Free fermions in disguise: an open chain of seven spins with multi-spin terms

Each site has a spin ½ with Pauli matrices X, Y, Z, and a string is a product of these. Enclose the lowest eigenvalue E₀ of
  (a) H = −X₁ − 3Z₁X₂ − 3Z₂X₃ − Z₂Z₃X₄ − 3Z₂Z₃Z₄X₅ − 3Z₄Z₅X₆ − 2Z₆X₇
  (b) H = −X₁ − Z₁X₂ − Z₂X₃ − Z₂Z₃X₄ − Z₂Z₃Z₄X₅ − Z₄Z₅X₆ − Z₆X₇
  (c) H = −X₁ − 2Z₁X₂ − 2Z₂X₃ − Z₂Z₃X₄ − 2Z₂Z₃Z₄X₅ − 2Z₄Z₅X₆ − Z₆X₇
  (d) H = −3X₁ − 3Z₁X₂ − 3Z₂X₃ − 2Z₂Z₃X₄ − 3Z₂Z₃Z₄X₅ − 2Z₄Z₅X₆ − Z₆X₇

Bounds, including intermediate ones, are rounded outwards (lower ones down, upper ones up). Percentages come from the rounded numbers as printed.

(a) A sum Σ aP of mutually anticommuting strings squares to Σ a², so it is at least −√(Σ a²). Splitting the terms into such groups,
  −3Z₁X₂ − 3Z₂X₃ − Z₂Z₃X₄ − 3Z₂Z₃Z₄X₅ ≥ −√(9 + 9 + 1 + 9) = −2√7
  −3Z₄Z₅X₆ − 2Z₆X₇ ≥ −√(9 + 4) = −√13
  −X₁ ≥ −1
and E₀ ≥ −1 − 2√7 − √13 ≥ −9.8971.

Among earlier terms, the j-th anticommutes with just those from number k on, where k = 1, 2, 2, 2, 4, 6 for j = 2 to 7. As k never falls, the anticommutation graph is a unit interval graph, with no claw and no chordless cycle beyond triangles. By the theorem of Fendley and of Elman, Chapman and Flammia, the levels are then all the sums Σ ±ε, where the 1/ε² are the roots of Q(u), the sum over commuting subsets of terms of Π(−u·coefficient²). Let Qⱼ be Q for the first j terms. A subset either omits the j-th term or omits its neighbours. From Q₀ = 1,
  Q₁ = Q₀ − uQ₀ = 1 − u
  Q₂ = Q₁ − 9uQ₀ = 1 − 10u
  Q₃ = Q₂ − 9uQ₁ = 1 − 19u + 9u²
  Q₄ = Q₃ − uQ₁ = 1 − 20u + 10u²
  Q₅ = Q₄ − 9uQ₁ = 1 − 29u + 19u²
  Q₆ = Q₅ − 9uQ₃ = 1 − 38u + 190u² − 81u³
  Q₇ = Q₆ − 4uQ₅ = 1 − 42u + 306u² − 157u³
So x = ε² is a root of x³ − 42x² + 306x − 157:
  0.74 < ε < 0.75, where it goes from about −1.9 to 2.0
  2.93 < ε < 2.94, where it goes from about 7.3 to −4.2
  5.72 < ε < 5.73, where it goes from about −81 to 7.7

Hence E₀ ≥ −0.75 − 2.94 − 5.73 = −9.42 and E₀ ≤ −9.390, with a gap of at least 1.48 to the next distinct level. Numerically (uncertified) E₀ ≈ −9.4103, so the first bound was 5.2% too low.

(b) Grouping the terms,
  −Z₁X₂ − Z₂X₃ − Z₂Z₃X₄ − Z₂Z₃Z₄X₅ ≥ −√(1 + 1 + 1 + 1) = −2
  −Z₄Z₅X₆ − Z₆X₇ ≥ −√(1 + 1) = −√2
  −X₁ ≥ −1
and E₀ ≥ −3 − √2 ≥ −4.4143.

From Q₀ = 1,
  Q₁ = Q₀ − uQ₀ = 1 − u
  Q₂ = Q₁ − uQ₀ = 1 − 2u
  Q₃ = Q₂ − uQ₁ = 1 − 3u + u²
  Q₄ = Q₃ − uQ₁ = 1 − 4u + 2u²
  Q₅ = Q₄ − uQ₁ = 1 − 5u + 3u²
  Q₆ = Q₅ − uQ₃ = 1 − 6u + 6u² − u³
  Q₇ = Q₆ − uQ₅ = 1 − 7u + 11u² − 4u³
So x = ε² is a root of x³ − 7x² + 11x − 4:
  0.72 < ε < 0.73, where it goes from about −0.039 to 0.025
  1.23 < ε < 1.24, where it goes from about 0.083 to −0.00068
  2.22 < ε < 2.23, where it goes from about −0.10 to 0.57

Hence E₀ ≥ −0.73 − 1.24 − 2.23 = −4.2 and E₀ ≤ −4.170, with a gap of at least 1.44 to the next distinct level. Numerically E₀ ≈ −4.1876, so the first bound was 5.4% too low.

(c) Grouping the terms,
  −2Z₁X₂ − 2Z₂X₃ − Z₂Z₃X₄ − 2Z₂Z₃Z₄X₅ ≥ −√(4 + 4 + 1 + 4) = −√13
  −2Z₄Z₅X₆ − Z₆X₇ ≥ −√(4 + 1) = −√5
  −X₁ ≥ −1
and E₀ ≥ −1 − √5 − √13 ≥ −6.8417.

From Q₀ = 1,
  Q₁ = Q₀ − uQ₀ = 1 − u
  Q₂ = Q₁ − 4uQ₀ = 1 − 5u
  Q₃ = Q₂ − 4uQ₁ = 1 − 9u + 4u²
  Q₄ = Q₃ − uQ₁ = 1 − 10u + 5u²
  Q₅ = Q₄ − 4uQ₁ = 1 − 14u + 9u²
  Q₆ = Q₅ − 4uQ₃ = 1 − 18u + 45u² − 16u³
  Q₇ = Q₆ − uQ₅ = 1 − 19u + 59u² − 25u³
So x = ε² is a root of x³ − 19x² + 59x − 25:
  0.7 < ε < 0.71, where it goes from about −0.53 to 0.042
  1.8 < ε < 1.81, where it goes from about 0.72 to −0.47
  3.9 < ε < 3.91, where it goes from about −4.4 to 9.4

Hence E₀ ≥ −0.71 − 1.81 − 3.91 = −6.43 and E₀ ≤ −6.400, with a gap of at least 1.4 to the next distinct level. Numerically E₀ ≈ −6.4186, so the first bound was 6.6% too low.

(d) Grouping the terms,
  −3Z₁X₂ − 3Z₂X₃ − 2Z₂Z₃X₄ − 3Z₂Z₃Z₄X₅ ≥ −√(9 + 9 + 4 + 9) = −√31
  −2Z₄Z₅X₆ − Z₆X₇ ≥ −√(4 + 1) = −√5
  −3X₁ ≥ −3
and E₀ ≥ −3 − √5 − √31 ≥ −10.8039.

From Q₀ = 1,
  Q₁ = Q₀ − 9uQ₀ = 1 − 9u
  Q₂ = Q₁ − 9uQ₀ = 1 − 18u
  Q₃ = Q₂ − 9uQ₁ = 1 − 27u + 81u²
  Q₄ = Q₃ − 4uQ₁ = 1 − 31u + 117u²
  Q₅ = Q₄ − 9uQ₁ = 1 − 40u + 198u²
  Q₆ = Q₅ − 4uQ₃ = 1 − 44u + 306u² − 324u³
  Q₇ = Q₆ − uQ₅ = 1 − 45u + 346u² − 522u³
So x = ε² is a root of x³ − 45x² + 346x − 522:
  1.41 < ε < 1.42, where it goes from about −4.1 to 0.91
  2.69 < ε < 2.7, where it goes from about 4.3 to −3.7
  5.97 < ε < 5.98, where it goes from about −79 to 35

Hence E₀ ≥ −1.42 − 2.7 − 5.98 = −10.1 and E₀ ≤ −10.070, with a gap of at least 2.82 to the next distinct level. Numerically E₀ ≈ −10.0905, so the first bound was 7.1% too low.